Bounds from closed walks for the Hubbard model on a chain with four-rings and five sites per cell at n = 1

Spin-½ electrons move on an infinite one-dimensional lattice with sites A, B, C, D and E in each cell. Each cell's bonds, with the far end's cell offset in brackets, are of four types:
  α: A–B, A–C(1), with t = 1
  β: B–D, C–D, with t = 1
  γ: B–E, C–E, with t = 1
  δ: B–E(1), E–C(1), with t = 0.5
Coordination numbers are 2 for A and D, and 4 for B, C and E.

  H = −Σ_bonds t T_ij + Σ_sites U d_i,

with T_ij = Σ_σ (c†_iσ c_jσ + h.c.), n_i = n_i↑ + n_i↓ and d_i = n_i↑ n_i↓. Here U = 4. There is n = 1 electron per site, and e is the ground-state energy per site. What do closed walks prove about e and ⟨d⟩?

Bounds are rounded outwards (lower ones down, upper ones up). Gaps come from the printed bounds, as does the percentage after “at least”, which is rounded down.

The Langer–Mattis bound. The lattice is bipartite, with A, D and E on one side and B and C on the other, so averaging over particle–hole conjugation makes every ⟨n_iσ⟩ = ½. Then b_iσ = (2n_i,−σ − 1)c_iσ has {b, b†} = 1 and ⟨{c, b†}⟩ = 0, so c and b obey Pauli's principle as two orbitals would. Since d = (c†b + b†c)/4 + n_σ/2, H is quadratic in them apart from U/4 per site, and a level ε of the hopping matrix gives the block [[ε, 0.5], [0.5, 0]] for each spin. Filling the negative levels gives
  e ≥ 1 − avg √(ε² + 1),
where avg is the mean over that matrix's spectrum. The Fermi sea in a staggered magnetic field ±Δ has ⟨d_i⟩ = ¼ − m_i², m_i being its staggered shift of ⟨n_i↑⟩. With |U|m² ≥ 2Δm − Δ²/|U|,
  e ≤ 1 + Δ²/4 − avg √(ε² + Δ²).

At wave number k the levels solve ε⁵ − (6.5 + 2 cos k)ε³ + (3 − 2.5 cos k − 0.5 cos 2k)ε = 0. Let w count the walks of j steps to each site, weighted by the product of their t. Then Σw², averaged over the start, is M_2j = avg ε^2j.
  From A, by j:
    1: 1 on B, C(1). Σw² = 2.
    2: 2 on A; 1.5 on E, E(1); 1 on D, D(1). Σw² = 10.5.
    3: 5.25 on B, C(1); 2.5 on C, B(1); 0.75 on B(−1), C(2). Σw² = 68.75.
    4: 10.75 on E, E(1); 10.5 on A; 7.75 on D, D(1); 3.25 on A(−1), A(1); 2 on E(−1), E(2); 0.75 on D(−1), D(2). Σw² = 491.75.
    5: 34.375 on B, C(1); 22.75 on C, B(1); 11.375 on B(−1), C(2); 2.75 on C(−1), B(2); 1 on B(−2), C(3). Σw² = 3674.3125.
  From B (and likewise C), by j:
    1: 1 on A, D, E; 0.5 on E(1). Σw² = 3.25.
    2: 3.25 on B; 2 on C, C(1); 0.5 on B(−1), B(1); 0.25 on C(2). Σw² = 19.125.
    3: 6.5 on E; 5.25 on A, D; 4.25 on E(1); 2.5 on A(−1), D(1); 1.5 on E(−1); 0.75 on A(1); 0.5 on D(−1), E(2); 0.25 on D(2). Σw² = 131.3125.
    4: 19.125 on B; 15.25 on C(1); 15 on C; 7.75 on B(−1), B(1); 3.625 on C(2); 2 on C(−1); 0.75 on B(−2), B(2); 0.25 on C(3). Σw² = 961.78125.
  From D, by j:
    1: 1 on B, C. Σw² = 2.
    2: 2 on D, E; 1 on A(−1), A; 0.5 on E(−1), E(1). Σw² = 10.5.
    3: 5.25 on B, C; 2.5 on B(−1), C(1); 0.5 on C(−1), B(1); 0.25 on B(−2), C(2). Σw² = 68.25.
    4: 13 on E; 10.5 on D; 7.75 on A(−1), A; 5.75 on E(−1), E(1); 3 on D(−1), D(1); 0.75 on A(−2), A(1); 0.5 on E(−2), E(2); 0.25 on D(−2), D(2). Σw² = 485.25.
    5: 34.125 on B, C; 23 on B(−1), C(1); 9.75 on C(−1), B(1); 4.375 on B(−2), C(2); 0.75 on C(−2), B(2); 0.25 on B(−3), C(3). Σw² = 3616.6875.
  From E, by j:
    1: 1 on B, C; 0.5 on B(−1), C(1). Σw² = 2.5.
    2: 2.5 on E; 2 on D; 1.5 on A(−1), A; 1 on E(−1), E(1); 0.5 on D(−1), D(1). Σw² = 17.25.
    3: 6.5 on B, C; 4.25 on B(−1), C(1); 1.5 on C(−1), B(1); 0.5 on B(−2), C(2). Σw² = 125.625.
    4: 17.25 on E; 13 on D; 10.75 on A(−1), A; 9.25 on E(−1), E(1); 5.75 on D(−1), D(1); 2 on A(−2), A(1); 1.25 on E(−2), E(2); 0.5 on D(−2), D(2). Σw² = 946.5625.
Carried on to j = 6, this gives M_2 = (2 + 2 × 3.25 + 2 + 2.5)/5 = 2.6, M_4 = (10.5 + 2 × 19.125 + 10.5 + 17.25)/5 = 15.3, M_6 = (68.75 + 2 × 131.3125 + 68.25 + 125.625)/5 = 105.05, M_8 = 769.425, M_10 = 5834.4125 and M_12 ≈ 45205. Numbers marked ≈ are rounded from exact fractions, which the later steps use.

In x = ε², the square root has negative even derivatives and positive odd ones. So Gauss's quadrature overestimates its mean, and Radau's, with an extra node at x = 0, underestimates it.
  One Gauss node, at M_2: e ≥ 1 − √(2.6 + 1) ≥ −0.8974.
  One Radau node, at M_4/M_2 = 153/26 with weight M_2²/M_4 = 338/765, and Δ = 1.6: 1 + 0.64 − (427/765) × 1.6 − (338/765)√(153/26 + 2.56) gives e ≤ −0.5370.
More nodes are zeros of the orthogonal polynomials P_(j+1) = εP_j − a_j P_(j−1), with a_j = 2.6, 427/130, 160/91, 16601/6832, ≈1.8233, ≈2.4641. An equation with ≈ has rounded coefficients, and the nodes solve the exact one. Each sum is of weight × square root, and its bound is certified from unrounded values.
  Gauss, to M_6: 14x² − 107x + 64 = 0 at 0.65411 and 6.98874; 0.69282 × 1.28612 + 0.30718 × 2.82644 ≈ 1.75928, so e ≥ −0.7593.
  Radau, to M_8, Δ = 1.6: 1952x² − 19662x + 36835 = 0 at 2.48791 and 7.58484; 0.42295 × 1.60000 + 0.34861 × 2.24676 + 0.22844 × 3.18510 ≈ 2.18757, so e ≤ −0.5475.
  Gauss, to M_10: x³ − 11.896x² + 32.806x − 8.3351 ≈ 0 at 0.28228, 3.75929 and 7.85447; 0.55573 × 1.13238 + 0.25552 × 2.18158 + 0.18875 × 2.97565 ≈ 1.74839, so e ≥ −0.7484.
  Radau, to M_12, Δ = 1.6: x³ − 14.36x² + 57.626x − 54.834 ≈ 0 at 1.38124, 4.93573 and 8.04320; 0.35866 × 1.60000 + 0.29626 × 1.98526 + 0.18818 × 2.73783 + 0.15690 × 3.25626 ≈ 2.18812, so e ≤ −0.5481.
Walks of 16 steps give −0.7470 ≤ e ≤ −0.5481, and of 24 or 32 steps give −0.7467 ≤ e ≤ −0.5481, in <0.1 s. By Radau's rule the lower formula is at most −0.7466.

Anderson's bound instead spreads one cell of H − μN over equivalent terms of an operator h on the sites A0 B0 C0 D0 E0 C1, numbered from 1, and takes its lowest level over all particle numbers. Sites are named by position, so B1 is site B of cell 1. The best weights, at μ = 2, round to
  h = −1.11 T_12 − 0.89 T_16 − 1.33 T_24 − 0.67 T_34 − 1.51 T_25 − 0.49 T_35 − T_56 + 4 d_1 + 6.18 d_2 − 0.28 d_3 + 2.1 d_6 + 4 d_4 + 4 d_5 − 2 n_1 − 3.09 n_2 + 0.14 n_3 − 1.05 n_6 − 2 n_4 − 2 n_5.
With 0, 1, 2, … electrons the lowest levels are about 0.00, −5.07, −9.00, −11.17, −12.70, −13.71, −13.874, −13.71, −12.70, −11.17, −9.00, −5.07, 0.00. The proved minimum gives e ≥ [−13.8745 + 2 × 5]/5 = −0.7749.
Below, U varies, and the best bounds' gap is relative to |upper bound|.
U | Langer–Mattis | cluster | upper bound | gap
1 | −1.0758 | −1.2151 | −1.0142 | 6.1%
2 | −0.9422 | −1.0409 | −0.8176 | 15%
4 | −0.7467 | −0.7749 | −0.5481 | 36%
8 | −0.5116 | −0.4788 | −0.3095 | 55%
16 | −0.3002 | −0.2602 | −0.1603 | 62%
The cluster is better at U = 8 and 16. At large U the two formulas tend to −5.2/|U| and −2.6/|U|.

At U = 4, a matrix-product state of bond dimension 100 improves the upper bound to −0.6132, so at least 32% of the gap between the two 32-step bounds lies on the upper side. Thus −0.7467 ≤ e ≤ −0.6132. The lower bound comes from walks of 32 steps, by a separate certificate that is not shown. Since e is concave in U with slope ⟨d⟩, the chord to U = 8 gives ⟨d⟩ ≥ (−0.4788 + 0.6132)/4 ≥ 0.033, and that to U = 1 gives ⟨d⟩ ≤ (−0.6132 + 1.0758)/3 ≤ 0.155. Uncertified, the lower formula's slope is 0.080, and the best trial state has 0.094.